Bounding an observable with 2-RDM conditions: one C=O bond and one C–C σ bond of glycolic acid with its C2–C3 bond stretched to 3.15 Å

Glycolic acid (C₂H₄O₃, SMILES OCC(=O)O, with its heavy atoms numbered from the left), with its C2–C3 bond stretched from 1.51 to 3.15 Å. Bond lengths in Å: C3–O4 1.20. We keep 6 electrons in 6 localized RHF/6-31G orbitals, and freeze the other 34. Filled in the mean field: 1 = σ(C3–O4), 2 = σ(C2–C3), 3 = π(C3–O4). Empty: 4 = π*(C3–O4), 5 = σ*(C2–C3), 6 = σ*(C3–O4).

H = Σ h_pq E_pq + ½ Σ (pq|rs)(E_pq E_rs − δ_qr E_ps), where E_pq = a_p†a_q + b_p†b_q, and a and b annihilate up and down electrons. Our bounds are for this finite model, defined by these rounded integrals, with h_pq = h_qp, (pq|rs) = (qp|rs) = (rs|pq) and all others zero. Repulsion integrals under 12 were replaced by their mean field. All energies are in millihartree.
h11 = −4077, h22 = −2227, h33 = −2960, h44 = −2462, h55 = −1661, h66 = −2363, h12 = −195, h15 = −154, h16 = 155, h25 = 501, h26 = −110, h34 = 112, h56 = 97
(11|11) = 897, (11|22) = 360, (11|33) = 641, (11|44) = 555, (11|55) = 289, (11|66) = 754, (22|22) = 471, (22|33) = 303, (22|44) = 396, (22|55) = 378, (22|66) = 379, (33|33) = 618, (33|44) = 496, (33|55) = 252, (33|66) = 578, (44|44) = 548, (44|55) = 292, (44|66) = 549, (55|55) = 424, (55|66) = 294, (66|66) = 696
(12|12) = 12, (13|13) = 74, (14|14) = 25, (15|15) = 13, (16|16) = 172, (23|23) = 12, (24|24) = 40, (25|25) = 141, (26|26) = 23, (34|34) = 137, (36|36) = 31, (45|45) = 17, (46|46) = 39, (56|56) = 16
(11|12) = 21, (11|15) = 57, (11|16) = −92, (11|25) = −115, (11|26) = 41, (11|34) = −62, (11|56) = −38, (22|12) = 15, (22|16) = 60, (22|25) = −96, (22|26) = −14, (22|34) = 74, (22|56) = 12, (33|12) = 14, (33|15) = 39, (33|16) = −98, (33|25) = −87, (33|26) = 28, (33|34) = −114, (33|56) = −30, (44|12) = 21, (44|15) = 22, (44|16) = 21, (44|25) = −136, (44|34) = 28, (55|15) = −14, (55|16) = 19, (55|25) = 32, (55|34) = 28, (66|12) = 17, (66|15) = 45, (66|16) = −52, (66|25) = −128, (66|26) = 22, (66|34) = −33, (66|56) = −21
(12|16) = 14, (12|25) = −18, (13|24) = 20, (13|36) = −14, (13|45) = −12, (13|46) = 45, (14|24) = 14, (14|36) = 26, (15|16) = −21, (15|25) = −12, (15|34) = −16, (16|25) = −34, (16|26) = −12, (16|34) = 117, (16|56) = 24, (23|24) = 21, (23|45) = −13, (24|35) = −12, (24|45) = −24, (24|46) = 18, (25|34) = −39, (26|34) = −12, (26|56) = −16, (34|56) = 19

We want two-sided bounds on A = m3n4, a charge correlation of π(C3–O4) and π*(C3–O4), in the lowest singlet. Which conditions matter for it? The variational 2-RDM (two-electron reduced density matrix) lower bound, or bootstrap, is a semidefinite program. Its unknowns are the one- and two-body moments (expectation values), and it minimizes ⟨H⟩ under conditions that the true state meets. The moments that it finds, the minimizer, need not be those of any state. They can be taken real, and averaged over spin rotations and the changes of orbitals' signs that leave H unchanged. We start with the sum rules ⟨N⟩ = 6, ⟨E_pq N⟩ = 6⟨E_pq⟩ and ⟨S²⟩ = 0, and with ⟨O†O⟩ ≥ 0 for every O that removes two electrons (the P condition), adds two (Q) or moves one (G). To bound A, we minimize ⟨A⟩ or ⟨−A⟩ instead, with the ceiling ⟨H⟩ ≤ −11617.14, which is just above the energy of the trial state. At each step we try further conditions, going on to larger ones, up to a limit, if none gains much. We shortlist them by their results, and from that list keep the cheapest that narrows the range at least nine tenths as much as the best. Tables also give the gain in the energy bound.

For orbital 1, say, α1 = a1†a1, β1 = b1†b1, α1′ = 1 − α1, n1 = E11, m1 = 2 − n1, S1 is its spin, and z1, s1 and d1 project on zero, single and double occupation. A configuration lists the number of electrons in each orbital. We compare with a trial state, here the lowest singlet eigenvector, at −11617.142. Its main configurations, with their weights rounded down, are 222000 87.0%, 202020 6.1%, 220200 1.7%, 212010 1.5%, 211110 0.92%, 121101 0.66%. Numbers are computed in floating point unless they are called proved. Proved bounds are rounded outwards. Unproved energies and gains can be off by 1 in their last digit, as we round them so that they add up. Working uses the printed numbers, an expectation value given without working uses the unrounded moments, and a 0 may be a small number rounded.

The trial state has ⟨A⟩ = 0.1067. Adding λA to H, made Hermitian, would change its energy by λ⟨A⟩ − ½χλ² to second order, with χ = 0.827 per hartree. So actual states with a small extra energy g can shift ⟨A⟩ by about √(2χg). P, Q and G bound the energy by −11626.042, which is g = 8.902 below the ceiling, and that suggests a range of ±0.1213. Diagonalizing H + λA for all λ shows that actual singlet states within that g shift it by −0.0846 and +0.1578 at most.

Step 1. The range is 0.0338 to 0.3042, a width of 0.2704. We always look at the end that is further from the trial state's value. Here that is the upper end, the minimizer of ⟨−A⟩. We show a few of the moments, rounded, in units of 10⁻⁴. We mostly pick ones that differ a lot from the trial state's, or that A or a test below depends on.
moment | meaning | trial state | minimizer
d6 | σ*(C3–O4) doubly occupied | 29 | 52
m3 | holes in π(C3–O4) | 667 | 1719
n4 | electrons in π*(C3–O4) | 678 | 1686
z3 | π(C3–O4) empty | 205 | 674
m3n4 | holes in π(C3–O4) times electrons in π*(C3–O4) | 1067 | 3042
m3n6 | holes in π(C3–O4) times electrons in σ*(C3–O4) | 98 | 189
E43² | a pair from π(C3–O4) to π*(C3–O4) | −2755 | −4719
Against the trial state, the minimizer changes the terms of H that move no electrons by +61.32. Among the others, it saves most on moving a pair from π(C3–O4) to π*(C3–O4) (−26.90), then an electron from π(C3–O4) to π*(C3–O4) (−10.88).
With K = n4 + n5 + n6 electrons excited, ⟨K(K − 1)⟩/⟨K⟩ would be 1 for double excitations alone. It is 1.03 in the trial state and 1.45 in the minimizer, whose excitations come in larger bunches.

To find the numbered tests, we scan thousands of simple inequalities at the minimizer, and pick a few that it breaks, favouring short ones with a large estimated gain.

(1) W = 3 S1·S6 + 2 S4·S6 vanishes unless σ*(C3–O4) has an unpaired electron. If only orbital 1 has one too, W ≥ −9/4, and if only 4 has, W ≥ −3/2. If both have, W is 5/4 in the quartet and −5/4 ± ½√7 in the doublets. So, rounding down, W ≥ −(21/8) s6.
⟨(21/8) s6 + 3 S1·S6 + 2 S4·S6⟩ = (21/8)(74) + 3(−49) + 2(−44) ≈ −41, which is impossible. The trial state gives 23.3.

Erdahl's T2 condition is ⟨O†O + OO†⟩ ≥ 0 for any sum O of products of a creator followed by two annihilators. The three-body terms cancel.
(2) This tests the amplitude for moving two electrons from σ(C2–C3) and π(C3–O4) to π*(C3–O4) and σ*(C2–C3) with the T2 operators u = b3†a2a5, v = b3†a3a4 and w = b5†a2a3, writing (u,v) for ⟨u†v + vu†⟩.
(u,u) = ⟨α2β3′α5 + α2′β3α5′⟩ = ⟨α2′ − α2′β3′ − α2′α5 + β3′α5⟩ = 938 − 275 − 922 + 238 = −21, which is already impossible
(v,v) = ⟨α3β3′α4 + α3′β3α4′⟩ = ⟨α3′ − α3′β3′ − α3′α4 + β3′α4⟩ = 859 − 674 − 817 + 704 = 72
(w,w) = ⟨α2α3β5′ + α2′α3′β5⟩ = ⟨1 − α2′ − α3′ − β5 + α2′α3′ + α2′β5 + α3′β5⟩ = 10000 − 938 − 859 − 960 + 217 + 815 + 238 = 8513
(u,v) = ⟨a2†a5†a4a3⟩ = 23
(u,w) = ⟨−a5†b5†b3a3⟩ = −453
(v,w) = ⟨a4†b5†b3a2⟩ = 707
For O = 11u − 8v + w, (O,O) = 121(−21) + 64(72) + 8513 − 176(23) + 22(−453) − 16(707) = −14746, which is impossible. The trial state gives 3757.

(3) X = α1′ + α3′ − α6 takes integer values, so X(X − 1) ≥ 0.
⟨½X(X − 1)⟩ = ⟨α6 + α1′α3′ − α1′α6 − α3′α6⟩ = 89 + 22 − 82 − 40 = −11, which is impossible. The trial state gives 3.2.

T1 is like T2, but for products of three annihilators. T2′ extends T2 by letting each of its two squares add its own single annihilators, on any of the same orbitals, to O. Braces limit O to some orbitals. Three sets in braces give the orbitals for each of O's three factors. Doublet or quartet limits O to that spin. We can ask that a few orbitals have a positive reduced density matrix, with only the electron numbers and spins that the other orbitals can complete. Its higher moments are new unknowns, shared with any other condition on those orbitals. The Brillouin conditions are ⟨[H, E_pq]⟩ = 0, which holds in any eigenstate.
A condition's cost is its number of Lagrange multipliers: one for an equation or inequality, and r(r + 1)/2 for each spin block with r rows, which makes 2034 for P, Q and G.
To search for good orbitals for a type of condition, we estimate the gains of many choices for the end that we look at, solve with up to three of the most promising, and list the best for that end. Other candidates may just take the orbitals of a numbered test. In all we solve with 16 conditions, and list 10.
condition | cost | energy gain | least ⟨A⟩ | greatest ⟨A⟩ | width
(2) alone | 1 | 0.653 | 0.0338 | 0.2913 | 0.2575
(1) alone | 1 | 0.327 | 0.0344 | 0.3023 | 0.2679
(3) alone | 1 | 0.046 | 0.0342 | 0.3027 | 0.2685
(2) with any coefficients | 6 | 0.838 | 0.0344 | 0.2902 | 0.2558
Brillouin conditions | 15 | 0.000 | 0.0344 | 0.3042 | 0.2698
quartet T2 on {2,3}†{2,5}{4,5} | 21 | 0.545 | 0.0339 | 0.2904 | 0.2565
T2 on {3,4}†{5}{2,5} | 24 | 0.919 | 0.0338 | 0.2713 | 0.2375
T1 on {2,4,5} | 37 | 0.803 | 0.0358 | 0.2917 | 0.2559
density matrix of {1,3,6} | 105 | 0.209 | 0.0350 | 0.3011 | 0.2661
T2′ on {3,4}†{5}{2,5} | 108 | 0.951 | 0.0338 | 0.2710 | 0.2372
The Brillouin conditions close 0% of the energy gap, and under 1% of the range. We keep T2 on {3,4}†{5}{2,5}.

Step 2. We look at the upper end, the minimizer of ⟨−A⟩.
moment | meaning | trial state | minimizer
d6 | σ*(C3–O4) doubly occupied | 29 | 55
n4 | electrons in π*(C3–O4) | 678 | 1594
m2m3 | holes in σ(C2–C3) times holes in π(C3–O4) | 227 | 845
m3n4 | holes in π(C3–O4) times electrons in π*(C3–O4) | 1067 | 2713
E43² | a pair from π(C3–O4) to π*(C3–O4) | −2755 | −4408
⟨K(K − 1)⟩/⟨K⟩ is 1.37, against 1.03 in the trial state.

(4) The spin of π(C3–O4) can couple to σ*(C3–O4) only while that holds one electron, and S3·S6 is −¾ in a singlet and ¼ in a triplet. So S3·S6 ≤ ¼ s6.
⟨¼ s6 − S3·S6⟩ = ¼(72) − 28 = −10, which is impossible. The trial state gives 4.9.

(5) This tests the amplitude for moving a pair from σ(C2–C3) to σ*(C2–C3) with the T2 operators u = b3†a2a5, v = b2†a3a5 and w = b5†a2a3.
(u,u) = ⟨α2β3′α5 + α2′β3α5′⟩ = ⟨α2′ − α2′β3′ − α2′α5 + β3′α5⟩ = 927 − 262 − 864 + 200 = 1
(v,v) = ⟨β2′α3α5 + β2α3′α5′⟩ = ⟨α3′ − β2′α3′ + β2′α5 − α3′α5⟩ = 782 − 262 + 773 − 203 = 1090
(w,w) = ⟨α2α3β5′ + α2′α3′β5⟩ = ⟨1 − α2′ − α3′ − β5 + α2′α3′ + α2′β5 + α3′β5⟩ = 10000 − 927 − 782 − 920 + 160 + 773 + 200 = 8504
(u,v) = ⟨−a3†b3†b2a2⟩ = −95
(u,w) = ⟨−a5†b5†b3a3⟩ = −230
(v,w) = ⟨a5†b5†b2a2⟩ = −2462
For O = 9u + 3v + w, (O,O) = 81(1) + 9(1090) + 8504 + 54(−95) + 18(−230) + 6(−2462) = −5647, which is impossible. The trial state gives 1246.

We solve with 24 conditions, and list 10. From a long list like this one we also drop some at random, but never the best of all for that end.
condition | cost | energy gain | least ⟨A⟩ | greatest ⟨A⟩ | width
(4) alone | 1 | 0.033 | 0.0339 | 0.2704 | 0.2365
Brillouin conditions | 15 | 0.022 | 0.0344 | 0.2708 | 0.2364
(4) for every choice of orbitals | 30 | 0.033 | 0.0339 | 0.2704 | 0.2365
T2′ on {3,6} | 81 | 0.001 | 0.0338 | 0.2711 | 0.2373
density matrix of {2,3,5} | 105 | 0.818 | 0.0357 | 0.2591 | 0.2234
(5) for every choice of orbitals | 120 | 0.382 | 0.0345 | 0.2649 | 0.2304
T1 on {3,4}{2,3,5}{2,4,5} | 181 | 1.564 | 0.0381 | 0.2530 | 0.2149
T1 on {2,3,4,5} | 220 | 1.804 | 0.0389 | 0.2515 | 0.2126
density matrices of {2,3,4}, {2,3,5} and {2,4,5} | 315 | 1.344 | 0.0382 | 0.2548 | 0.2166
quartet T2 on {1,2,4,5,6}†{2,4,5}{3,4,5} | 465 | 2.267 | 0.0398 | 0.2422 | 0.2024
We keep quartet T2 on {1,2,4,5,6}†{2,4,5}{3,4,5}.

Step 3. We look at the upper end, the minimizer of ⟨−A⟩.
moment | meaning | trial state | minimizer
d6 | σ*(C3–O4) doubly occupied | 29 | 53
n4 | electrons in π*(C3–O4) | 678 | 1433
m1n6 | holes in σ(C3–O4) times electrons in σ*(C3–O4) | 186 | 258
m3n4 | holes in π(C3–O4) times electrons in π*(C3–O4) | 1067 | 2422
E43² | a pair from π(C3–O4) to π*(C3–O4) | −2755 | −4139
⟨K(K − 1)⟩/⟨K⟩ is 1.23, against 1.03 in the trial state.

(6) This tests the amplitude for moving an electron from σ(C3–O4) to σ(C2–C3) with the T1 operators u = a1b1a6, v = a1a2b6 and w = a2b2a6.
(u,u) = ⟨α1β1α6 + α1′β1′α6′⟩ = ⟨α6 + α1′β1′ − α1′α6 − β1′α6⟩ = 87 + 39 − 80 − 49 = −3, which is already impossible
(v,v) = ⟨α1α2β6 + α1′α2′β6′⟩ = ⟨β6 + α1′α2′ − α1′β6 − α2′β6⟩ = 87 + 30 − 49 − 26 = 42
(w,w) = ⟨α2β2α6 + α2′β2′α6′⟩ = ⟨α6 + α2′β2′ − α2′α6 − β2′α6⟩ = 87 + 701 − 28 − 26 = 734
(u,v) = ⟨−a2†b6†b1a6⟩ = 14
(u,w) = ⟨a2†b2†b1a1⟩ = 48
(v,w) = ⟨a6†b2†b6a1⟩ = −14
For O = 14u − 4v − w, (O,O) = 196(−3) + 16(42) + 734 − 112(14) − 28(48) + 8(−14) = −2206, which is impossible. The trial state gives 1125.

(7) W = 3 S1·S6 − 5 S3·S6 vanishes unless σ*(C3–O4) has an unpaired electron. If only orbital 1 has one too, W ≥ −9/4, and if only 3 has, W ≥ −5/4. If both have, W is −½ in the quartet and −3 or 4 in the doublets. So W ≥ −3 s6.
⟨3 s6 + 3 S1·S6 − 5 S3·S6⟩ = 3(68) + 3(−47) − 5(26) = −67, which is impossible. The trial state gives 24.9.

We solve with 35 conditions, and list 10.
condition | cost | energy gain | least ⟨A⟩ | greatest ⟨A⟩ | width
(6) with any coefficients | 6 | 0.107 | 0.0399 | 0.2405 | 0.2006
T1 on {6}{1,2}{1,2} | 11 | 0.174 | 0.0401 | 0.2401 | 0.2000
Brillouin conditions | 15 | 0.007 | 0.0404 | 0.2420 | 0.2016
density matrix of {1,3,6} | 105 | 0.274 | 0.0415 | 0.2398 | 0.1983
density matrix of {1,2,6} | 105 | 0.390 | 0.0408 | 0.2367 | 0.1959
(7) for every choice of orbitals | 120 | 0.149 | 0.0410 | 0.2410 | 0.2000
T1 on {1,2,5,6} | 220 | 0.664 | 0.0411 | 0.2315 | 0.1904
T1 on {1,3,6}{1,2,4,6}{2,3,4,6} | 796 | 1.804 | 0.0479 | 0.2137 | 0.1658
T1 on {1,2,3,4,6} | 875 | 1.876 | 0.0488 | 0.2125 | 0.1637
T2′ on {1,2,3,6}†{4,6}{3,4,5,6} | 2040 | 1.109 | 0.0447 | 0.2269 | 0.1822
We keep T1 on {1,3,6}{1,2,4,6}{2,3,4,6}.

Step 4. We look at the upper end, the minimizer of ⟨−A⟩.
moment | meaning | trial state | minimizer
m3 | holes in π(C3–O4) | 667 | 1276
n4 | electrons in π*(C3–O4) | 678 | 1275
m2m3 | holes in σ(C2–C3) times holes in π(C3–O4) | 227 | 455
m3n4 | holes in π(C3–O4) times electrons in π*(C3–O4) | 1067 | 2137
E43² | a pair from π(C3–O4) to π*(C3–O4) | −2755 | −3920

(8) This tests the amplitude for moving a pair from σ(C2–C3) to σ*(C2–C3) with the T2 operators u = b3†a2a5, v = b2†a3a5 and w = b5†a2a3.
(u,u) = ⟨α2β3′α5 + α2′β3α5′⟩ = ⟨α2′ − α2′β3′ − α2′α5 + β3′α5⟩ = 9
(v,v) = ⟨β2′α3α5 + β2α3′α5′⟩ = ⟨α3′ − β2′α3′ + β2′α5 − α3′α5⟩ = 1104
(w,w) = ⟨α2α3β5′ + α2′α3′β5⟩ = ⟨1 − α2′ − α3′ − β5 + α2′α3′ + α2′β5 + α3′β5⟩ = 8510
(u,v) = ⟨−a3†b3†b2a2⟩ = −41
(u,w) = ⟨−a5†b5†b3a3⟩ = −101
(v,w) = ⟨a5†b5†b2a2⟩ = −2467
For O = 18u + 3v + w, (O,O) = 324(9) + 9(1104) + 8510 + 108(−41) + 36(−101) + 6(−2467) = −1504, which is impossible. The trial state gives 1901.

We solve with 28 conditions, and list 10.
condition | cost | energy gain | least ⟨A⟩ | greatest ⟨A⟩ | width
(8) with any coefficients | 6 | 0.018 | 0.0479 | 0.2133 | 0.1654
Brillouin conditions | 15 | 0.016 | 0.0485 | 0.2133 | 0.1648
T2 on {1,2} | 39 | 0.000 | 0.0479 | 0.2137 | 0.1658
T2 on {3,4}†{5,6}{1,2,6} | 308 | 0.082 | 0.0481 | 0.2113 | 0.1632
T2 on {2,3,5} | 423 | 0.036 | 0.0479 | 0.2130 | 0.1651
T1 on {1,2,4,5,6} | 875 | 0.749 | 0.0527 | 0.2022 | 0.1495
T2′ on {1,2,3,4,5}†{4,6}{5,6} | 1248 | 0.168 | 0.0484 | 0.2102 | 0.1618
density matrices of {1,2,3,4} and {1,2,5,6} | 1720 | 1.458 | 0.0584 | 0.1889 | 0.1305
T2 on {1,2,5,6} | 2380 | 0.433 | 0.0505 | 0.2073 | 0.1568
all of T1 | 2695 | 2.073 | 0.0638 | 0.1770 | 0.1132
We keep all of T1.

Step 5. We look at the upper end, the minimizer of ⟨−A⟩.
moment | meaning | trial state | minimizer
m3 | holes in π(C3–O4) | 667 | 1064
n4 | electrons in π*(C3–O4) | 678 | 1069
m3n4 | holes in π(C3–O4) times electrons in π*(C3–O4) | 1067 | 1770
E43 | an electron from π(C3–O4) to π*(C3–O4) | 1096 | 1276
E43² | a pair from π(C3–O4) to π*(C3–O4) | −2755 | −3603

A triangle inequality says that the probabilities of an occupation pattern on three spin orbitals and of its opposite have a nonnegative sum. The stability condition is ⟨[O†, [H, O]]⟩ ≥ 0 for every combination O of the E_pq, which keeps N and S and so can't lower the energy.
We solve with 25 conditions, and list 10.
condition | cost | energy gain | least ⟨A⟩ | greatest ⟨A⟩ | width
Brillouin conditions | 15 | 0.000 | 0.0641 | 0.1768 | 0.1127
T1 on {1,2,3,4} | 220 | 0.000 | 0.0638 | 0.1770 | 0.1132
T2 on {1,2,3} | 423 | 0.000 | 0.0638 | 0.1770 | 0.1132
all triangle inequalities | 440 | 0.000 | 0.0638 | 0.1770 | 0.1132
T2′ on {1,2,3} | 606 | 0.000 | 0.0638 | 0.1770 | 0.1132
stability condition | 666 | 0.000 | 0.0638 | 0.1770 | 0.1132
density matrix of {2,3,4,6} | 860 | 0.037 | 0.0640 | 0.1750 | 0.1110
T1 on {1,2,3,4,5} | 875 | 0.000 | 0.0638 | 0.1770 | 0.1132
density matrices of {2,3,4,5} and {2,3,4,6} | 1720 | 0.139 | 0.0649 | 0.1725 | 0.1076
quartet T2 | 4095 | 0.312 | 0.0664 | 0.1695 | 0.1031
We keep quartet T2.

Step 6. We look at the upper end, the minimizer of ⟨−A⟩.
moment | meaning | trial state | minimizer
m3 | holes in π(C3–O4) | 667 | 1025
n4 | electrons in π*(C3–O4) | 678 | 1027
m3n4 | holes in π(C3–O4) times electrons in π*(C3–O4) | 1067 | 1695
E43 | an electron from π(C3–O4) to π*(C3–O4) | 1096 | 1265
E43² | a pair from π(C3–O4) to π*(C3–O4) | −2755 | −3529

We solve with 17 conditions, and list 10.
condition | cost | energy gain | least ⟨A⟩ | greatest ⟨A⟩ | width
Brillouin conditions | 15 | 0.000 | 0.0666 | 0.1693 | 0.1027
T2′ on {1,2} | 81 | 0.000 | 0.0664 | 0.1695 | 0.1031
quartet T2 on {1,2,3,4} | 300 | 0.000 | 0.0664 | 0.1695 | 0.1031
all triangle inequalities | 440 | 0.000 | 0.0664 | 0.1695 | 0.1031
T2′ on {1,2,3} | 606 | 0.000 | 0.0664 | 0.1695 | 0.1031
stability condition | 666 | 0.000 | 0.0664 | 0.1695 | 0.1031
density matrix of {1,2,5,6} | 860 | 0.171 | 0.0686 | 0.1656 | 0.0970
density matrices of {1,2,5,6} and {2,3,4,5} | 1720 | 0.260 | 0.0695 | 0.1632 | 0.0937
T2′ on {1,2,3,5,6}†{1,4,5,6}{1,3,4,5,6} | 10053 | 0.470 | 0.0718 | 0.1566 | 0.0848
T2′ on {1,2,3,4,5} | 10455 | 0.125 | 0.0676 | 0.1660 | 0.0984
We keep T2′ on {1,2,3,5,6}†{1,4,5,6}{1,3,4,5,6}.

For comparison, we add whole conditions to P, Q and G in place of ours.
condition | cost | energy gap | width | width with the Brillouin conditions too
all of T1 | 2695 | 1.837 | 0.1132 | 0.1128
all of T2′ | 30201 | 0.286 | 0.0439 | 0.0437

For the conditions that we kept, the Lagrange multipliers write A and −A as constants plus terms with nonnegative expectation values (sum-of-squares certificates, too long to print). Rounding them and the trial state, checking in exact arithmetic and rounding the result outwards proves 0.0717 ≤ ⟨A⟩ ≤ 0.1567.